How low can the lattice energy of rigid-ion AgNaF₂ be, over all crystal structures?

Ions are modelled as classical hard spheres with central point charges: Ag⁺ of radius 1.15 Å, Na⁺ of radius 1 Å and F⁻ of radius 1.35 Å. Two ions that don't overlap have the energy Z_i Z_j/r, with r in Å, so the unit is e²/(4πε₀ Å), about 14.4 eV. The radii only define a model, which needn't reproduce a real compound. Bound E₀, the infimum of the Ewald energy per formula unit over all periodic arrangements with the composition AgNaF₂, at any density and with any cell.

Bounds are rounded outwards (lower ones down, upper ones up), and the separate crystals' energies up. Gaps come from the printed bounds, as does the final percentage saved, which is rounded up.

Onsager spreads each charge over its ion's surface. By Newton's theorem no pair energy changes, and the total with the self-energies Z²/(2R) is a nonnegative field energy. So E₀ ≥ −(1/1.15 + 1/1 + 2/1.35)/2 ≈ −(0.8696 + 1 + 1.4815)/2 ≥ −1.676. Shells of like sign may overlap, since that only lowers their repulsion. So the cations' shells can grow by δ if the anions' shrink by δ. The best δ solves 1/(1.15 + δ)² + 1/(1 + δ)² = 2/(1.35 − δ)², and δ = 0.14 gives E₀ ≥ −(1/1.29 + 1/1.14 + 2/1.21)/2 ≈ −(0.7752 + 0.8772 + 1.6529)/2 ≥ −1.653.

The contact distances are Ag–Ag 2.3, Ag–Na 2.15, Ag–F 2.5, Na–Na 2, Na–F 2.35, F–F 2.7, and the radius ratios are 0.85 and 0.74. Each structure type (or its antitype) below has its free parameters tuned within a range and is shrunk until ions touch. Only the nearest shells are listed.
type | F around Ag | F around Na | touching, to 0.5% | volume (Å³) | E, at most
α-NaFeO₂ (c/a = 4.94) | 6 at 2.51, 2 at 4.09 | 6 at 2.35, 6 at 4.15 | Ag–F, Na–F | 57.1 | −1.4361
γ-LiFeO₂ (c/a = 1.94) | 6 at 2.50–2.51, 8 at 4.25 | 2 at 2.35, 4 at 2.50 | Ag–F, Na–F | 60.8 | −1.4123
chalcopyrite (c/a = 1.95) | 4 at 2.50, 8 at 4.54–4.55 | 4 at 2.35, 8 at 4.62–4.63 | Ag–F, Na–F | 87.6 | −1.3517
The first is R-3m (hexagonal axes) with a = 3.422 and c/a = 4.937, Ag at (0, 0, 0), Na at (0, 0, 1/2), F at (0, 0, 0.242). Separate crystals, AgF (CsCl type, −0.70506) + NaF (CsCl type, −0.75007), give −1.4551, which is lower.
The α-NaFeO₂ type lies 0.2169 above the better smearing bound. No shells overlap in it, so all of that is field energy.

More generally, replace each pair energy by a smooth h_ij(r) that is no larger beyond contact. If the matrix of Fourier transforms ĥ_ij(k) is positive semidefinite, the sum of h over all pairs and self-pairs is a sum of squares over k, so E₀ ≥ −[h_AgAg(0) + h_NaNa(0) + 2h_FF(0)]/2. A semidefinite program takes h_ij as a Gaussian-smoothed pair energy plus a polynomial in r² times a Gaussian, and interval arithmetic verifies it. Its dual is the relaxed optimum, a set of neighbour shells (uncertified, and counted only above 0.02 neighbours) that no crystal need have. Gaps are relative to the best lattice energy found.
method | F touching Ag | F touching Na | h_AgAg(0), h_NaNa(0), h_FF(0) | lower bound | gap | seconds (per Gaussian width)
ionic radii | – | – | 0.870, 1.000, 0.741 | −1.676 | 15% | –
shifted radii | – | – | 0.7752, 0.8772, 0.8264 | −1.653 | 14% | –
degree 3 | 7.14 | 8.94 | 0.69990, 0.79650, 0.74905 | −1.4973 | 2.9% | 0.9
degree 7 | 6.94 | 7.87 | 0.6917, 0.7826, 0.7390 | −1.4762 | 1.5% | 1.6
degree 15 | 6.91 | 7.76 | 0.6908, 0.7815, 0.7382 | −1.4744 | 1.3% | 2.9
degree 23 | 6.91 | 7.76 | 0.69077, 0.78140, 0.73814 | −1.4743 | 1.3% | 4.6
So −1.4743 ≤ E₀ ≤ −1.4551.

nearest shells | relaxed optimum | α-NaFeO₂ type
Ag around Ag | 1.94 at 3.36, 9.1 at 4.79 | 6 at 3.42, 12 at 5.93–5.97
Na around Ag | 7.23 at 3.16, 4.2 at 4.62 | 6 at 3.44, 6 at 4.85
F around Ag | 6.91 at 2.50, 20 at 4.74 | 6 at 2.51, 2 at 4.09
Na around Na | 3.91 at 2.96, 10.2 at 4.45 | 6 at 3.42, 12 at 5.93–5.97
F around Na | 7.76 at 2.35, 22.3 at 4.56 | 6 at 2.35, 6 at 4.15
F around F | 10.3 at 3.14, 13.5 at 4.61 | 3 at 3.22, 6 at 3.42
Without the hard cores between like charges, the gap grows by less than a hundredth of itself.

So forming AgNaF₂ from the separate crystals above can save at most 1.4% of their lattice energy.